Barta's bound for the XY model on an 18-site fragment of the square lattice

For 18 spins 1/2, H = Σ (SᵢˣSⱼˣ + SᵢʸSⱼʸ) over 25 bonds: 1–2, 1–5, 2–3, 2–6, 3–4, 3–7, 4–8, 5–6, 6–7, 6–9, 7–8, 7–10, 9–10, 9–12, 10–13, 11–12, 11–15, 12–13, 12–16, 13–14, 13–17, 14–18, 15–16, 16–17, 17–18. Bound the lowest energy E with total Sᶻ = 0, and the step from E to the lowest energy with Sᶻ = 1.

Bounds are rounded outwards (lower ones down, upper ones up) unless marked “about”, and the stars' minima are rounded down. Errors and the step's range come from the printed bounds.

Rotating the sublattice {1,3,6,8,10,12,14,15,17} by π about z (Marshall) makes every exchange element −1/2, so E ≥ min Hψ/ψ for any ψ > 0 on the 48,620 configurations with 9 spins down. If a counts antiparallel bonds, ψ = 1 has Hψ/ψ = −0.5a. As a is at most 25 and averages 25×2×9×9/(18×17) = 225/17, −12.5 ≤ E ≤ −6.617.

Take ψ = tᵃ with t = 1.16. Exchanging an antiparallel bond's spins adds −½t^(the change in a) to the diagonal energy. The worst configuration at 12 of the 22 values of a:
a | configurations | down spins of the worst | Hψ/ψ
25 | 2 | {1,3,6,8,10,12,14,15,17} | −½(4t⁻² + 4t⁻³ + 7t⁻⁴ + 8t⁻⁵ + 2t⁻⁶) ≥ −7.016
22 | 16 | {1,4,6,7,10,12,14,15,17} | −½(t + 1 + 3t⁻¹ + 6t⁻² + 4t⁻³ + 3t⁻⁴ + 3t⁻⁵ + t⁻⁶) ≥ −7.632
20 | 192 | {1,4,6,7,9,12,14,15,17} | −½(t² + t + 1 + 4t⁻¹ + 8t⁻² + 4t⁻³ + t⁻⁴) ≥ −8.008
18 | 1072 | {2,3,5,8,9,12,13,15,17} | −½(t² + 3t + 3 + 5t⁻¹ + 5t⁻² + t⁻³) ≥ −8.247
16 | 3944 | {1,4,6,7,10,13,14,15,16} | −½(4t² + 3t + 2 + 4t⁻¹ + 3t⁻²) ≥ −8.271
15 | 5900 | {2,4,5,6,10,13,14,15,16} | −½(4t² + 4t + 5 + 2t⁻¹) ≥ −8.374
14 | 7672 | {2,4,5,6,8,12,13,14,16} | −½(t³ + 4t² + 5t + 3 + t⁻¹) ≥ −8.303
12 | 7512 | {1,3,5,7,10,11,13,14,15} | −½(t⁴ + 2t³ + 6t² + 2t + 1) ≥ −8.164
10 | 2976 | {1,4,5,9…14} | −½(3t⁵ + 2t³ + 3t² + t + 1) ≥ −7.810
8 | 744 | {5…13} | −½(3t⁵ + t³ + 4t²) ≥ −6.623
6 | 56 | {1,2,3,5,6,7,9,10,15} | −½(2t⁵ + t⁴ + t³ + t + 1) ≥ −4.867
4 | 16 | {1…7,9,10} | −½(2t⁵ + t² + 1) ≥ −3.274
The other values of a give at least −8.338, so E ≥ −8.374. Raising t worsens the row a = 15, and lowering it a = 18. Numerically, those values of a hold 16% and 10% of the true state's weight.

For comparison, a star of d bonds with Sᶻ = m has its lowest level at −Δ/4 − ½√((d+1)²/4 + (Δ² − 1)m²) if |m| ≤ (d − 1)/2, where Δ = 0 is the zz coupling. Its polarized states, at Δd/4, lie higher. H is the sum of the stars of 2, 3 and 4 bonds around {1,3,6,8,10,12,14,15,17}, with the minima −½√(1.5² − 1×0.5²), −4/4 and −½√(2.5² − 1×0.5²), so E ≥ −4×0.708 − 3×1 − 2×1.225 = −8.282.

The eigenvector certifies −7.42481 ≤ E ≤ −7.42480. Barta's and Rayleigh's bounds, each optimized, with parameters counted after symmetry and errors relative to that upper end:
  tᵃ (1 parameter, 0.1 s): −8.356 (13%) and −7.151 (3.7%)
  a factor per bond (8 parameters, 0.2 s): −8.140 (9.6%) and −7.226 (2.7%)
  + pairs at distance 2 (17 parameters, 0.4 s): −7.735 (4.2%) and −7.370 (0.74%)
  + all pairs (40 parameters, 1 s): −7.587 (2.2%) and −7.4200 (0.065%)
Rayleigh's best t is about 1.189, and at its unrounded value Barta's bound is about −8.6.

With 8 spins down, such functions give [−7.475, −7.2973]. So by them alone the step lies between −7.475 + 7.42 = −0.055 and −7.2973 + 7.587 = 0.2897, which doesn't even show its sign. That sector's eigenvector certifies [−7.30238, −7.30237], and the two eigenvectors narrow the difference to [0.12242, 0.12244].